Two-sided bounds for a Dirac particle in the tanh-regularized Coulomb potential

In the continuum in three dimensions (ħ = c = 1, unit mass), the radial Dirac equations are G′ + κG/r = (1 + E − V)F and F′ − κF/r = (1 − E + V)G, with V = −0.9 tanh(0.2r)/r. Bound the lowest level above −1 for κ = −3 (3d5/2), κ = 2 (3d3/2) and κ = −4 (4f7/2). Errors are relative to the binding energy 1 − E.

Bounds are rounded outwards (lower ones down, upper ones up). Errors come from the printed numbers.

Eliminating F shows that Q = ∫[(G′ + κG/r)²/(1 + E − V) + (1 − E + V)G²] dr vanishes on an eigenfunction. Its denominator is positive for E > −1, as V ≤ 0. Completing the square with any guess y(r) for −F/G gives Q ≥ ∫(1 + y²)(L − E)G² dr, where L = V + (1 − y² + y′ − 2κy/r)/(1 + y²). So E ≥ inf L. Since Q falls as E rises, any G with Q < 0 at a trial energy under 1 puts a level below it (Talman's minimax). Averages are taken in G². From a simple start, and with coefficients from convex optimization, each step adds the term that does best and can be rounded and proved in interval arithmetic, with near ties going to the shorter formula. A few of the others, picked by rank, are compared with it, using unrounded and uncertified optima. The tables give L at a few radii, the lower bound's error, and the time to round and prove it. Errors are measured from the middle of a validated node count's interval.

Take κ = −3 (3d5/2). As V ≥ −0.9/r, E ≥ √(1 − (0.9/3)²) ≥ 0.9539 (14%).
1. With y = 0.13, L = V + (0.9831 + 0.78/r)/1.0169 ≥ 0.9566, tightest at r ≈ 11.
2. Adding e^(−0.2r) removes 96% of the error. That gain would be 87% as large with r e^(−0.05r) and 32% with r/(2500 + r²). With y = 0.13787 − 0.1378e^(−0.2r), y′ + 6y/r = 0.82722/r + 0.02756(r − 30)e^(−0.2r)/r and L ≥ 0.95939, tightest at r ≈ 8.9 and 18.
3. Adding r e^(−0.5r) removes 60% of the error. That gain would be 16% as large with r/(2 + r) and under 1% with e^(−0.1r). With y = 0.137 − 0.13e^(−0.2r) − 0.0149r e^(−0.5r), y′ + 6y/r = 0.822/r + 0.026(r − 30)e^(−0.2r)/r + 0.00745(r − 14)e^(−0.5r) and L ≥ 0.959469, tightest at r ≈ 6.6 and 15.
4. Adding e^(−0.05r) removes 85% of the error. That gain would be 99% as large with r e^(−0.1r) and 68% with r/(25 + r²). With y = 0.1418 − 0.1057e^(−0.2r) − 0.02546r e^(−0.5r) − 0.01202e^(−0.05r), y′ + 6y/r = 0.8508/r + 0.02114(r − 30)e^(−0.2r)/r + 0.01273(r − 14)e^(−0.5r) + 0.000601(r − 120)e^(−0.05r)/r and L ≥ 0.9595132, tightest at r ≈ 4.1, 9.5 and 18.
A node count gives 0.95952093 < E < 0.95952094.
step | L(5) | L(8.8) | L(13) | L(18) | L(30) | error | time
1 | 0.9831 | 0.9575 | 0.9573 | 0.9594 | 0.9623 | 7.2% | 20 ms
2 | 0.96171 | 0.95939 | 0.95945 | 0.95939 | 0.95994 | 0.32% | 0.2 s
3 | 0.959520 | 0.959502 | 0.959487 | 0.959504 | 0.960222 | 0.13% | 0.2 s
4 | 0.9595383 | 0.9595147 | 0.9595197 | 0.9595134 | 0.9595969 | 0.019% | 0.4 s
G = r³ e^(−0.25r) has ⟨V⟩ ≈ −0.0709987 and ⟨0.25²/(1.95979 − V)⟩ ≈ 0.0307807, whose sum is below −0.04021, so E ≤ 0.95979 (0.66%). G = r³ e^(−0.283√(r² + 36)) has ⟨V⟩ ≈ −0.071944816 and ⟨(0.283r/√(36 + r²))²/(1.9595224 − V)⟩ ≈ 0.031467154, whose sum is below −0.0404776, so E ≤ 0.9595224 (0.0036%). The Schrödinger equation gives about 0.959939, rest mass included, which these bounds exclude even without the node count.

Take κ = 2 (3d3/2).
1. With y = −2.34/r + 0.12, y′ − 4y/r = 11.7/r² − 0.48/r and L ≥ 0.9556, tightest at r ≈ 10.
2. Adding e^(−0.2r) removes 96% of the error. That gain would be 90% as large with r e^(−0.05r). With y = −2.317/r + 0.129 − 0.1552e^(−0.2r), y′ − 4y/r = 11.585/r² − 0.516/r + 0.03104(20 + r)e^(−0.2r)/r and L ≥ 0.95875, tightest at r ≈ 7.2 and 14.
3. Adding r/(4 + r²) removes 64% of the error. That gain would be 85% as large with r/(0.5 + r). With y = −2.31/r + 0.14 − 0.09e^(−0.2r) − 0.2103r/(4 + r²), y′ − 4y/r = 11.55/r² − 0.56/r + 0.018(20 + r)e^(−0.2r)/r + 0.2103(12 + 5r²)/(4 + r²)² and L ≥ 0.958828, tightest at r ≈ 8.5 and 18.
A node count gives 0.958871299 < E < 0.958871300.
step | L(5) | L(8.5) | L(13) | L(18) | L(30) | error | time
1 | 0.9787 | 0.9568 | 0.9565 | 0.9593 | 0.9635 | 8.0% | 70 ms
2 | 0.95895 | 0.95877 | 0.95876 | 0.95892 | 0.96055 | 0.29% | 0.2 s
3 | 0.959195 | 0.958830 | 0.958868 | 0.958829 | 0.959209 | 0.11% | 0.4 s
G = r³ e^(−0.25r) has ⟨V⟩ ≈ −0.0709987 and ⟨(5/r − 0.25)²/(1.95915 − V)⟩ ≈ 0.0301430, whose sum is below −0.04085, so E ≤ 0.95915 (0.68%). G = r³ e^(−0.288√(r² + 36)) has ⟨V⟩ ≈ −0.0728641414 and ⟨(5/r − 0.288r/√(36 + r²))²/(1.9588722 − V)⟩ ≈ 0.0317363102, whose sum is below −0.0411278, so E ≤ 0.9588722 (0.0022%).

Take κ = −4 (4f7/2). As V ≥ −0.9/r, E ≥ √(1 − (0.9/4)²) ≥ 0.97435 (2.3%).
1. With y = 0.112, L = V + (0.987456 + 0.896/r)/1.012544 ≥ 0.97445, tightest at r ≈ 17.
2. Adding e^(−0.2r) removes 89% of the error. That gain would be 75% as large with r/√(25 + r²). With y = 0.1114 − 0.082e^(−0.2r), y′ + 8y/r = 0.8912/r + 0.0164(r − 40)e^(−0.2r)/r and L ≥ 0.974876, tightest at r ≈ 12 and 24.
3. Adding r e^(−0.5r) removes 54% of the error. That gain would be 21% as large with e^(−0.5r). With y = 0.111 − 0.0785e^(−0.2r) − 0.025r e^(−0.5r), y′ + 8y/r = 0.888/r + 0.0157(r − 40)e^(−0.2r)/r + 0.0125(r − 18)e^(−0.5r) and L ≥ 0.974906, tightest at r ≈ 9.7 and 21.
A node count gives 0.97493118 < E < 0.97493119.
step | L(8) | L(14) | L(20) | L(27) | L(40) | error | time
1 | 0.98215 | 0.97462 | 0.97450 | 0.97466 | 0.97485 | 1.9% | 20 ms
2 | 0.975762 | 0.974907 | 0.974895 | 0.974883 | 0.975003 | 0.22% | 0.1 s
3 | 0.974945 | 0.974931 | 0.974907 | 0.974937 | 0.975099 | 0.10% | 0.2 s
G = r⁴ e^(−0.22r) has ⟨V⟩ ≈ −0.04896152 and ⟨0.22²/(1.974955 − V)⟩ ≈ 0.02391574, whose sum is below −0.025045, so E ≤ 0.974955 (0.095%). G = r⁴ e^(−0.225√(r² + 16)) has ⟨V⟩ ≈ −0.048839017 and ⟨(0.225r/√(16 + r²))²/(1.9749336 − V)⟩ ≈ 0.023772615, whose sum is below −0.0250664, so E ≤ 0.9749336 (0.0096%).

Without the node counts, the best bounds above put E(2) − E(−3) between −0.000695 and −0.000641, which fixes the sign of this spin–orbit splitting, and E(−4) − E(2) between 0.016033 and 0.016106.